Weighted clusters for the SU(3) Heisenberg model on the anisotropic triangular lattice, J = (1, 0.3)

SU(3) spins, each with three colours, sit on the infinite anisotropic triangular lattice. Its 2D cell has one site (A), and A(0,1) is A shifted by (0,1) cells. Each cell's three bonds form two symmetry classes:
class 1, J₁ = 1: A–A(0,1), A–A(1,−1) (making a connected net)
class 2, J₂ = 0.3: A–A(1,0) (making chains)
H = Σ J Pᵢⱼ counts each bond once. Pᵢⱼ swaps two sites' colours. Bound the ground-state energy per site, e.

Bounds are rounded outwards (lower ones down, upper ones up), and a tiny safety margin can shift even round values. Unless stated otherwise, gaps and percentages come from the printed numbers.

Let p₁, p₂ be the means of ⟨P⟩ over each class. Then e = 2p₁ + 0.3 p₂. The contents of Young diagrams with at most three rows show 4p₁ ≥ −2 on a four-arm star (A, A(0,1), A(0,−1), A(1,−1), A(−1,1)) and 4p₁ + 2p₂ ≥ −2 on a six-arm star (A, A(1,0), A(−1,0), A(0,1), A(0,−1), A(1,−1), A(−1,1)). Multiplying by 0.35 and 0.15 and summing gives e ≥ −1.0000.

Any state bounds e from above. These repeat a unit along the given cell vectors, perhaps with commuting or disjoint gates on top, so that interval arithmetic can evaluate them on the infinite lattice.
optimized unit | repeated by | e ≤
three unentangled spins | (1,1) (1,−2) | 10⁻⁶
one 9-site cluster | (3,−3) (1,2) | −0.4163
two 9-site clusters joined by six 3-site gates | (5,−2) (1,−4) | −0.4759

For Anderson's cluster bound, spread one cell's total couplings, 2 for p₁ and 0.3 for p₂, over the matching terms in a cluster, to make an operator W. Averaged over its symmetry copies, ⟨W⟩ = e in the ground state, so e ≥ λ for its lowest eigenvalue λ. The weights can be tuned, and other terms added with weights that cancel over equivalent places, since neither changes that average. These are five of 36 clusters tried with tuned weights, each the best trade-off of bound and simplicity in its size range, except III, picked as a weaker contrast:
I, A with four of its six neighbours: A, A(−1,1), A(0,1), A(−1,0), A(0,−1)
II, A with its six neighbours: A, A(1,0), A(−1,0), A(0,1), A(0,−1), A(1,−1), A(−1,1)
III, a class-2 bond with six of its eight neighbours: A, A(1,0), A(−1,0), A(2,0), A(0,−1), A(1,1), A(−1,1), A(2,−1)
IV, A with its six neighbours and two further sites: A, A(1,0), A(−1,0), A(0,1), A(0,−1), A(1,−1), A(−1,1), A(1,−2), A(−1,2)
V, A with its six neighbours and four further sites: A, A(−1,1), A(0,1), A(−1,0), A(0,−1), A(1,−1), A(1,0), A(−1,2), A(−2,1), A(−2,2), A(1,−2)

The table has certified lower bounds on e, with the number of free weights in brackets. The gap is from a row's best bound to the best trial state's energy, relative to 1.2426, that state's depth below the infinite-temperature energy 23/30.
cluster | sites | bonds by class | equal weights | tuned weights | added pair terms | added three-site terms | gap | seconds
I | 5 | 5+2 | −1.2511 | −1.1501 (5) | none free | −1.1501 (9) | 54% | 0.2
II | 7 | 8+4 | −0.9868 | −0.9095 (2) | none free | −0.8811 (5) | 33% | 0.5
III | 8 | 8+3 | −1.1771 | −1.0826 (2) | −1.0825 (3) | −1.0607 (6) | 47% | 0.7
IV | 9 | 12+4 | −1.0758 | −0.8773 (3) | −0.8760 (5) | −0.8677 (15) | 32% | 2
V | 11 | 15+6 | −0.9647 | −0.8204 (19) | −0.7801 (43) | not run | 24% | 19
On V, tuned weights close 30% of the gap from −0.9647 and added pair terms 8.2%. The 7 sites of II beat the 8 of III by 0.1796.

Number the sites of IV from 1 to 9. Each row's terms share its weight evenly.
for | terms | equal weight | mean in a ground state of that W | tuned weight
p₁ | 1–4, 1–5, 1–6, 1–7 | 2/3 | −0.168 | 1.6
p₁ | 2–4, 2–6, 3–5, 3–7 | 2/3 | −0.542 | 0.1
p₁ | 4–9, 5–8, 6–8, 7–9 | 2/3 | −0.734 | 0.3
p₂ | 1–2, 1–3 | 0.15 | −0.480 | 0.3
p₂ | 4–7, 5–6 | 0.15 | −0.274 | 0
Equal weights let p₁ be −0.734 on 4–9 but −0.168 on the equivalent 1–4. Tuning gives these two terms the weights 0.075 and 0.40, and both means become −0.441 in a mixture of the tuned W's lowest states. For the Young diagrams [3,3,3], [4,3,2], [5,3,1], [4,4,1], [5,2,2], W's lowest levels are −0.8776, −0.8629, −0.8536, −0.8492, −0.8457, and no other sector goes below the least of them. With these rounded weights, interval Cholesky factorization proves W ≥ −0.8777, so e ≥ −0.8777. The table's −0.8773 comes from a separate certificate, with the weights tuned to seven decimals.

That optimum still tells apart operators that the lattice makes equivalent. Added terms equalize the sets (a) and (b) in turn.
set | added terms | mean just before its turn | weight
(a) | P on 1–8, 1–9 | 0.868 | 0.1258
(a) | P on 4–6, 5–7 | 0.857 | −0.1258
(b) | P on 2–8, 2–9, 3–8, 3–9 | −0.359 | −0.0521
(b) | P on 4–5, 6–7 | −0.333 | 0.0521
The five earlier weights are now 1.5302, 0.1172, 0.3526, 0.3196, −0.0196. With this rounding, W ≥ −0.8760, so e ≥ −0.8760, a gain of 0.0017. With unrounded weights, the two steps bring 61% and 39% of the gain.

The best lower bound is the table's entry for V with added pair terms, whose certificate isn't printed. So −0.7801 ≤ e ≤ −0.4759, which is 0.4759 to 0.7801 below the unentangled state's 0. Diagonalizing 9 sites with periods (3,−3) (2,1) gives an uncertified −0.7894, which the lower bound rules out for the infinite lattice.
uncertified mean | optimum of cluster V | best trial state | difference × coefficient in e
p₁ | −0.3905 | −0.2683 | 0.2444
p₂ | 0.0032 | 0.2020 | 0.0596
The last column adds up to 0.3040, which differs from cluster V's gap of 0.3042 owing to rounding.

Retuning cluster IV, without added terms, at other values of J₂ gives these bounds, beside its uncertified means:
J₂ | e ≥ | p₁ | p₂
−0.3 | −1.1430 | −0.45 | 0.84
−0.1 | −0.9814 | −0.45 | 0.77
0.1 | −0.8925 | −0.45 | 0.14
0.5 | −0.8887 | −0.41 | −0.12
0.7 | −0.9214 | −0.39 | −0.20
1.1 | −1.0389 | −0.29 | −0.41
Used as a trial state at another J₂, the original ground state has energy e + (p₂)(J₂ − 0.3), which can't be below that row's bound. Since e ≤ −0.4759, J₂ = 1.1 gives p₂ ≥ (−1.0389 + 0.4759)/0.8 ≥ −0.704.